Combining N-representability conditions on a budget: 8 electrons in 6 orbitals of the cation C[NH+]=NN with its N3–N4 bond stretched to 2.90 Å

The cation CH₆N₃⁺ (SMILES C[NH+]=NN, with its heavy atoms numbered from the left), with its N3–N4 bond stretched from 1.27 to 2.90 Å. Bond lengths in Å: N4–H10 1.01. We keep 8 electrons in 6 localized RHF/cc-pVDZ orbitals, and freeze the other 24. Filled in the mean field: 1 = σ(N4–H10), 2 = sp(N3), 3 = p(N4), 4 = σ(N3–N4). Empty: 5 = σ*(N3–N4), 6 = σ*(N4–H10).

H = Σ h_pq E_pq + ½ Σ (pq|rs)(E_pq E_rs − δ_qr E_ps), where E_pq = a_p†a_q + b_p†b_q, and a and b annihilate up and down electrons. Our bounds are for this finite model, defined by these rounded integrals, with h_pq = h_qp, (pq|rs) = (qp|rs) = (rs|pq) and all others zero. Repulsion integrals under 8 were replaced by their mean field. All energies are in millihartree.
h11 = −3911, h22 = −3405, h33 = −3386, h44 = −3105, h55 = −3405, h66 = −2633, h12 = −7, h14 = −15, h15 = 23, h16 = −414, h24 = −132, h25 = −50, h45 = 196, h46 = 13, h56 = 96
(11|11) = 786, (11|22) = 178, (11|33) = 597, (11|44) = 267, (11|55) = 514, (11|66) = 663, (22|22) = 770, (22|33) = 182, (22|44) = 517, (22|55) = 313, (22|66) = 169, (33|33) = 679, (33|44) = 278, (33|55) = 536, (33|66) = 498, (44|44) = 484, (44|55) = 378, (44|66) = 240, (55|55) = 565, (55|66) = 432, (66|66) = 655
(13|13) = 71, (14|14) = 17, (15|15) = 54, (16|16) = 152, (24|24) = 74, (25|25) = 27, (34|34) = 8, (35|35) = 29, (36|36) = 25, (45|45) = 157, (46|46) = 13, (56|56) = 25
(11|14) = −28, (11|15) = 22, (11|16) = 84, (11|24) = 16, (11|45) = −160, (11|46) = 39, (11|56) = 21, (22|14) = 17, (22|15) = −10, (22|16) = 12, (22|24) = −17, (22|45) = 181, (22|46) = −41, (22|56) = −27, (33|16) = 135, (33|24) = 18, (33|25) = 9, (33|45) = −167, (33|46) = 14, (33|56) = 28, (44|14) = 16, (44|15) = −12, (44|16) = 35, (44|24) = 21, (44|25) = 17, (44|45) = 100, (44|46) = −29, (44|56) = −17, (55|14) = 11, (55|15) = −12, (55|16) = 120, (55|24) = 22, (55|25) = 13, (55|45) = −107, (55|56) = 13, (66|14) = −32, (66|15) = 19, (66|24) = 13, (66|45) = −126, (66|46) = 45, (66|56) = 20
(13|36) = 35, (14|15) = −27, (14|16) = 18, (14|56) = −13, (15|16) = −9, (15|46) = −8, (15|56) = 29, (16|45) = −48, (16|46) = −14, (24|25) = 44, (24|26) = −9, (34|35) = −14, (45|46) = −24, (45|56) = −19

What is the best lower bound on the energy E of the lowest singlet that we can find, if the conditions that we add to P, Q and G may cost 1200 in all? The variational 2-RDM (two-electron reduced density matrix) lower bound, or bootstrap, is a semidefinite program. Its unknowns are the one- and two-body moments (expectation values), and it minimizes ⟨H⟩ under conditions that the true state meets. The moments that it finds, the minimizer, need not be those of any state. They can be taken real, and averaged over spin rotations and the changes of orbitals' signs that leave H unchanged. We start with the sum rules ⟨N⟩ = 8, ⟨E_pq N⟩ = 8⟨E_pq⟩ and ⟨S²⟩ = 0, and with ⟨O†O⟩ ≥ 0 for every O that removes two electrons (the P condition), adds two (Q) or moves one (G).

For orbital 1, say, n1 = E11, m1 = 2 − n1, q1 = n1 − 1, S1 is its spin, and z1, s1 and d1 project on zero, single and double occupation. A configuration lists the number of electrons in each orbital. The upper bound comes from a truncated configuration-interaction (CI) trial state, here CI in the configurations 221210, 221120, 221111, 221201, 121121, 021212, 021122, 211220, 121211, 211211, 121202 and 221021, at −17258.980. Its main configurations, with their weights rounded down, are 221210 58.7%, 221120 33.1%, 221111 3.5%, 221201 2.9%, 121121 0.81%, 021212 0.31%. We build several such states with the help of full CI, which is affordable here, and pick one with a small error. Full CI also guides the search, by showing how much is left to gain. Numbers are computed in floating point unless they are called proved. Proved bounds are rounded outwards. Unproved energies and gains can be off by 1 in their last digit, as we round them so that they add up. Working uses the printed numbers, an expectation value given without working uses the unrounded moments, and a 0 may be a small number rounded.

P, Q and G give −17263.440, which leaves a gap of 4.460. We show a few of the moments, rounded, in units of 10⁻⁴. We mostly pick ones that differ a lot from the trial state's, or that a test below depends on.
moment | meaning | trial state | minimizer
q3 | excess electrons in p(N4) | 0 | 236
s3 | p(N4) singly occupied | 10000 | 9760
z1 | σ(N4–H10) empty | 51 | 77
m1m4 | holes in σ(N4–H10) times holes in σ(N3–N4) | 121 | 216
m1n6 | holes in σ(N4–H10) times electrons in σ*(N4–H10) | 306 | 401
S1·S3 | spin correlation of σ(N4–H10) and p(N4) | 21 | 35
E61² | a pair from σ(N4–H10) to σ*(N4–H10) | −1374 | −1558
Against the trial state, the minimizer changes the terms of H that move no electrons by +5.92. Among the others, it saves most on moving a pair from σ(N4–H10) to σ*(N4–H10) (−2.79), then an electron from σ(N4–H10) to σ*(N4–H10) (−2.21), then a pair from σ(N3–N4) to σ*(N3–N4) (−2.07).

Erdahl's T1 condition is ⟨O†O + OO†⟩ ≥ 0 for any sum O of products of three annihilators. The three-body terms cancel. T2 is like T1, but for products of a creator followed by two annihilators. The negative eigenvalues of the whole T1 matrix, over spin orbitals, add up to −387 in those units, with most weight on products of the orbitals 136 (15%), 146 (14%), 156 (13%) and 166 (9%). Those of T2 add up to −2397, led by 6†16 (6%), 5†16 (5%), 4†16 (5%) and 6†46 (5%).

To find the numbered tests, we scan thousands of simple inequalities at the minimizer, and pick a few that it breaks, favouring short ones with a large estimated gain.

(1) X = n6 − m1, the electrons in σ(N4–H10) and σ*(N4–H10) less 2, takes integer values, so X² ≥ X.
⟨X⟩ = ⟨n6 − m1⟩ = 902 − 237 = 665
⟨X²⟩ = ⟨m1 + n6 + 2 z1 + 2 d6 − 2 m1n6⟩ = 237 + 902 + 2(77) + 2(75) − 2(401) = 641
⟨½X(X − 1)⟩ = ½(641) − ½(665) = −12, which is impossible. The trial state gives 0.

(2) The spin of p(N4) can couple to σ(N4–H10) only while that holds one electron, and S1·S3 is −¾ in a singlet and ¼ in a triplet. So S1·S3 ≤ ¼ s1.
⟨¼ s1 − S1·S3⟩ = ¼(83) − 35 = −14.25, which is impossible. The trial state gives 3.5. Mixing in 14.25/17.75 ≈ 80% of the trial state would repair it, so alone it can close at most that much of the gap.

(3) This tests the amplitude for moving an electron from σ*(N3–N4) to σ*(N4–H10) with the T2 operators u = E46a1, v = E45a1 and w = n6a1, writing (u,v) for ⟨u†v + vu†⟩.
(u,u) = ⟨m1 − ½ m1m4 − ½ m1n6 + ½ m4n6 − 2 S4·S6⟩ = 237 − ½(216) − ½(401) + ½(590) − 2(50) = 123.5
(v,v) = ⟨½ m1 + ½ m4 − ½ m1m4 − ½ m1q5 + ½ m4q5 − 2 S4·S5⟩ = ½(237) + ½(3828) − ½(216) − ½(140) + ½(3431) − 2(−25) = 3620
(w,w) = ⟨n6 + 2 d6⟩ = 902 + 2(75) = 1052
(u,v) = ⟨−½ E65m1 + E64E45⟩ = −½(6) + (−734) = −737
(u,w) = ⟨E64n6 + ½ E64m1⟩ = −45 + ½(−9) = −49.5
(v,w) = ⟨E54n6⟩ = −304
For O = 9u + 2v + w, (O,O) = 81(123.5) + 4(3620) + 1052 + 36(−737) + 18(−49.5) + 4(−304) = −3103.5, which is impossible. The trial state gives 1756. So alone it can close at most 3103.5/4859.5 ≈ 64% of the gap.

(4) The spin of σ(N4–H10) can't pair fully with σ(N3–N4) and σ*(N4–H10) at once. They have spin j ≤ 1, and its product with a spin ½ is at least −(j + 1)/2. So S1·(S4 + S6) ≥ −s1.
⟨s1 + S1·S4 + S1·S6⟩ = 83 + (−48) + (−51) = −16, which is impossible. The trial state gives 12.8.

Braces limit O to some orbitals. Three sets in braces give the orbitals for each of O's three factors. Doublet or quartet limits O to that spin. We can ask that a few orbitals have a positive reduced density matrix, with only the electron numbers and spins that the other orbitals can complete. Its higher moments are new unknowns, shared with any other condition on those orbitals.
A condition's cost is its number of Lagrange multipliers: one for an equation or inequality, and r(r + 1)/2 for each spin block with r rows, which makes 2034 for P, Q and G. Its least eigenvalue is that of its matrix at the current minimizer, in the moments' units, with a row for each distinct product of operators. Its gain is the rise in the bound when we add it and solve again. A density matrix has a row for each allowed state. Higher moments are chosen to make the least eigenvalue as large as possible, even where kept conditions share them.
These are the candidates, each tried on its own. Some come from the tests. The others are of types drawn at random, with any orbitals picked from many choices for a large estimated gain, at this minimizer or at the one with another candidate added.
condition | cost | least eigenvalue | gain
(a) (2) alone | 1 | – | 0.163
(b) (3) alone | 1 | – | 0.337
(c) T1 on {1,6}{1,4,5}{4,5,6} | 181 | −40 | 1.519
(d) T1 on {1,3,5,6} | 220 | −25 | 0.913
(e) density matrices of {1,4,5}, {1,4,6} and {1,5,6} | 273 | −4.0 | 2.750
(f) quartet T2 on {1,4,5,6} | 300 | −29 | 2.329
(g) T2 on {4,5,6}†{1,6}{1,4,5} | 681 | −31 | 1.692
(h) T2 on {1,3,5}†{1,6}{1,4,5} | 681 | −31 | 0.996

Do the gains add? We try some pairs.
conditions | cost | sum of their gains | gain together
(a) and (b) | 2 | 0.500 | 0.426
(a) and (c) | 182 | 1.682 | 1.828
(b) and (c) | 182 | 1.856 | 1.520
(b) and (e) | 274 | 3.087 | 2.750
(b) and (f) | 301 | 2.666 | 2.329
(b) and (g) | 682 | 2.029 | 1.692
(b) and (h) | 682 | 1.333 | 1.166
(c) and (d) | 401 | 2.432 | 2.489
(c) and (e) | 454 | 4.269 | 3.050
(d) and (f) | 520 | 3.242 | 2.553
(d) and (g) | 901 | 2.605 | 2.068
(d) and (h) | 901 | 1.909 | 1.429
Of these pairs, (c) and (e) overlap most, by 1.219. (a) and (c) help each other most, by 0.146.

These are all the combinations that fit the budget and leave no room for another candidate.
conditions | cost | sum of their gains | gain together
(a), (b), (c), (d), (e) and (f) | 976 | 8.011 | 3.387
(a), (b), (c), (d) and (g) | 1084 | 4.624 | 2.636
(a), (b), (c), (d) and (h) | 1084 | 3.928 | 2.489
(a), (b), (c), (e) and (g) | 1137 | 6.461 | 3.073
(a), (b), (c), (e) and (h) | 1137 | 5.765 | 3.070
(a), (b), (c), (f) and (g) | 1164 | 6.040 | 3.013
(a), (b), (c), (f) and (h) | 1164 | 5.344 | 2.977
(a), (b), (d), (e) and (g) | 1176 | 5.855 | 2.841
(a), (b), (d), (e) and (h) | 1176 | 5.159 | 2.915
We keep (a), (b), (c), (d), (e) and (f). Adding up the separate gains would have made the same choice.

The gap is now 1.073. What is still wrong with the minimizer?
moment | meaning | trial state | minimizer
q3 | excess electrons in p(N4) | 0 | 52
s3 | p(N4) singly occupied | 10000 | 9945
q3q5 | excess electrons in p(N4) times excess electrons in σ*(N3–N4) | 0 | −35
E61 | an electron from σ(N4–H10) to σ*(N4–H10) | −859 | −829
E65 | an electron from σ*(N3–N4) to σ*(N4–H10) | −2849 | −2896
Against the trial state, the minimizer changes the terms of H that move no electrons by +2.65. Among the others, it saves most on moving an electron from σ*(N3–N4) to σ*(N4–H10) (−1.35), then an electron from σ(N4–H10) to σ*(N4–H10) (−0.46), then a pair from σ(N3–N4) to σ*(N3–N4) (−0.45).

The negative eigenvalues of T1 add up to −18, led by 446 (12%), 156 (11%), 166 (11%) and 146 (10%). Those of T2 add up to −147, led by 3†16 (5%), 5†46 (5%), 1†26 (4%) and 4†15 (4%).

T2′ extends T2 by letting each of its two squares add its own single annihilators, on any of the same orbitals, to O.
Leaving out each addition in turn would lose 0.000, 0.000, 0.086, 0.005, 0.377 and 0.302. So (2), for one, could now be dropped. For comparison, P, Q and G would leave 1.300 with all of T1 at a cost of 2695, or 0.773 with all of T2′ at a cost of 30201.

For the conditions that we kept, the Lagrange multipliers write H as a constant plus terms with nonnegative expectation values (a sum-of-squares certificate, too long to print). Rounding them and the trial state, checking in exact arithmetic and rounding the result outwards proves −17260.054 ≤ E ≤ −17258.980.
Evaluating the certificate in the trial state shows where the remaining gap is, rounded so as to add up: 0.093 in P, 0.215 in Q, 0.296 in G, 0.114 in T1 on {1,6}{1,4,5}{4,5,6}, 0.014 in T1 on {1,3,5,6}, 0.177 in the density matrices of {1,4,5}, {1,4,6} and {1,5,6} and 0.164 in quartet T2 on {1,4,5,6}. The other conditions have under 0.001 each. Full CI gives −17259.735, so 0.755 of the gap is the trial state's own error.